Whole electrons as constraints: triplet OF⁺ as its bond stretches, (12e, 8o)

The bond length is set to r = 1.21, 2.4, 3 and 3.9 Å. At each point H is the Coulomb Hamiltonian of 12 electrons in the 8 active orbitals of a ³B₁ CASSCF/def2-SVP solution, with 2 inner orbitals (2 a₁) kept full. The orbitals are instead those of ³A₂ at 1.21 Å. This finite model is defined by its integrals in double precision, and its lower bounds say nothing about the continuum.

The active orbitals are rotated to diagonalize their Löwdin population on one side of the bond, A (O), assigned to A if that exceeds ½, and made natural within each side. At 3.9 Å, A has orbitals 1, 2, 3 and 4 of these (C2v labels):
1 (a₁): O 2sσ
2 (a₁): O 2pσ
3 (b₁): O 2pπ
4 (b₂): O 2pπ
5 (a₁): F 2sσ
6 (b₁): F 2pπ
7 (a₁): F 2pσ
8 (b₂): F 2pπ

E(r) is H's lowest triplet eigenvalue, in millihartree (mEh) from −173.616 hartree, and the stretching energy is E(3.9 Å) − E(1.21 Å). Do the density-matrix lower bounds share out fractions of an electron, and what does it buy to forbid that?

Energy bounds are rounded outwards (lower ones down, upper ones up). The gaps and percentages that follow come from the printed numbers, and are rounded up where marked ≤.

⟨H⟩ is linear in the one- and two-electron density matrices (the moments), so its minimum under conditions that every state obeys is a lower bound, here certified in interval arithmetic. The minimizing moments are called the optimum. With annihilators a, occupations n = a†a and their total N, ⟨B†B⟩ ≥ 0 for any linear combination B of monomials aa (D), a†a† (Q) or a†a (G). For aaa (T1) or a†aa (T2), the three-electron terms cancel in ⟨B†B + BB†⟩ ≥ 0. With S_z = S = 1, the sum rules are ⟨X(N↑ − 7)⟩ = ⟨X(N↓ − 5)⟩ = ⟨XS₊⟩ = 0 for X = 1 or a†a.

A count K, meaning a sum of occupations with integer coefficients, has integer eigenvalues, so ⟨(K − j)(K − j − 1)⟩ ≥ 0 for every whole j. This cut is linear in the moments. It says that if ⟨K⟩ has the fractional part f, then K's variance is at least f(1 − f), where G only asks for 0.

Full CI gives a numerically exact trial state Ψ, and a stretching energy of 63.263 mEh. Each lower bound below is followed by its gap to the trial energy, as a share of that. N_A counts the active electrons on A, and is listed by its mean and variance (rounded and uncertified). A ! marks a variance that no state could have.
r | E ≤ | N_A in Ψ | E ≥ by DQG | its N_A | E ≥ by DQG+T1+T2 | its N_A
1.21 Å | −0.084 | 5.359, 0.500 | −3.53 (5.4%) | 5.366, 0.484 | −0.425 (0.54%) | 5.360, 0.496
2.4 Å | 59.306 | 5.012, 0.012 | 43.42 (25%) | 5.190, 0.008 ! | 55.62 (5.8%) | 5.134, 0.014 !
3 Å | 61.233 | 5.001, 0.001 | 36.4 (39%) | 5.218, 0.002 ! | 51.39 (16%) | 5.181, 0.005 !
3.9 Å | 63.179 | 5.000, 0.000 | 30.5 (52%) | 5.240, 0.001 ! | 46.26 (27%) | 5.216, 0.003 !
So at 3.9 Å, DQG and DQG+T1+T2 share the charge between the sides as no state or mixture of states could.

At 3.9 Å, Ψ has the leading weights |21112221⟩ 1.00 (digits are occupations), and the mean occupations 2.00, 1.00, 1.00, 1.00, 2.00, 2.00, 2.00, 1.00. The DQG optimum has 2.00, 1.12, 1.06, 1.06, 2.00, 1.39, 2.00, 1.37. A search over coefficients 0 and ±1 now adds, one at a time, cuts that are violated by over 0.001 (n with no arrow counts both spins). Each line describes the optimum under the cuts above it, only the first few are shown, and a sum marked ≈ was taken before rounding.

From DQG, where E ≥ 30.5:
K = N_A = n₁ + n₂ + n₃ + n₄ has the mean 2.000 + 1.122 + 1.059 + 1.059 ≈ 5.240 and, from its terms' variances and covariances, the variance 0.000 + 0.107 + 0.056 + 0.055 + 2(0.000 + 0.000 + 0.000 − 0.053 − 0.053 − 0.004) ≈ 0.001, below 0.240×0.760 = 0.182 (in Ψ, 5.000 and 0.000). Imposing ⟨(K − 5)(K − 6)⟩ ≥ 0 gives E ≥ 63.178, with 99.997% of the gap closed.

From DQG+T1+T2, where E ≥ 46.26:
K = N_A = n₁ + n₂ + n₃ + n₄ has the mean 5.216 and the variance 0.003, below 0.216×0.784 = 0.169 (in Ψ, 5.000 and 0.000). Imposing ⟨(K − 5)(K − 6)⟩ ≥ 0 gives E ≥ 63.178, with 99.99% of the gap closed.

At 2.4 Å, the orbitals are 1 [O 2sσ, a₁], 2 [O 2pσ, a₁], 3 [O 2pπ, b₁], 4 [O 2pπ, b₂], 5 [F 2sσ, a₁], 6 [F 2pπ, b₁], 7 [F 2pσ, a₁] and 8 [F 2pπ, b₂], with the first 4 on A. Ψ has the leading weights |21112221⟩ 0.988, |22112211⟩ 0.011, |21212121⟩ 0.00039, |21122220⟩ 0.00031, and the mean occupations 2.00, 1.01, 1.00, 1.00, 2.00, 2.00, 1.99, 1.00. The DQG optimum has 2.00, 1.04, 1.08, 1.07, 2.00, 1.47, 1.96, 1.38.

From DQG, where E ≥ 43.42:
K = N_A = n₁ + n₂ + n₃ + n₄ has the mean 2.000 + 1.041 + 1.077 + 1.073 ≈ 5.190 and, from its terms' variances and covariances, the variance 0.000 + 0.039 + 0.071 + 0.067 + 2(0.000 + 0.000 + 0.000 − 0.018 − 0.016 − 0.051) ≈ 0.008, below 0.190×0.810 = 0.154 (in Ψ, 5.012 and 0.012). Imposing ⟨(K − 5)(K − 6)⟩ ≥ 0 gives E ≥ 59.247, with 99.6% of the gap closed.

From DQG+T1+T2, where E ≥ 55.62:
K = N_A = n₁ + n₂ + n₃ + n₄ has the mean 5.134 and the variance 0.014, below 0.134×0.866 = 0.116 (in Ψ, 5.012 and 0.012). Imposing ⟨(K − 5)(K − 6)⟩ ≥ 0 gives E ≥ 59.293, with 99.6% of the gap closed.

The lower bounds after a few rounds of such cuts, with the share of each gap that the cut for N_A alone closes, and that all of them close (– if the search found none violated by over 0.001, or there was no gap):
r | DQG and cuts | N_A alone | all cuts | DQG+T1+T2 and cuts | N_A alone | all cuts
1.21 Å | −3.53 (5.4%) | – | – | −0.425 (0.54%) | – | –
2.4 Å | 59.247 (0.093%) | 99.6% (E ≥ 59.247) | 99.6% | 59.293 (0.021%) | 99.6% (E ≥ 59.293) | 99.6%
3 Å | 61.230 (0.0047%) | 99.99% (E ≥ 61.230) | 99.99% | 61.232 (≤ 0.0016%) | 99.99% (E ≥ 61.232) | 99.99%
3.9 Å | 63.178 (≤ 0.0016%) | 99.997% (E ≥ 63.178) | 99.997% | 63.178 (≤ 0.0016%) | 99.99% (E ≥ 63.178) | 99.99%

At 3.9 Å, DQG with cuts (3.0 s, the whole search included) is tighter than DQG+T1+T2 without (21 s). In this orbital space the stretching energy is at least 30.5 − (−0.084) = 30.584 mEh by DQG, and at least 63.178 − (−0.084) = 63.262 by DQG+T1+T2 and cuts.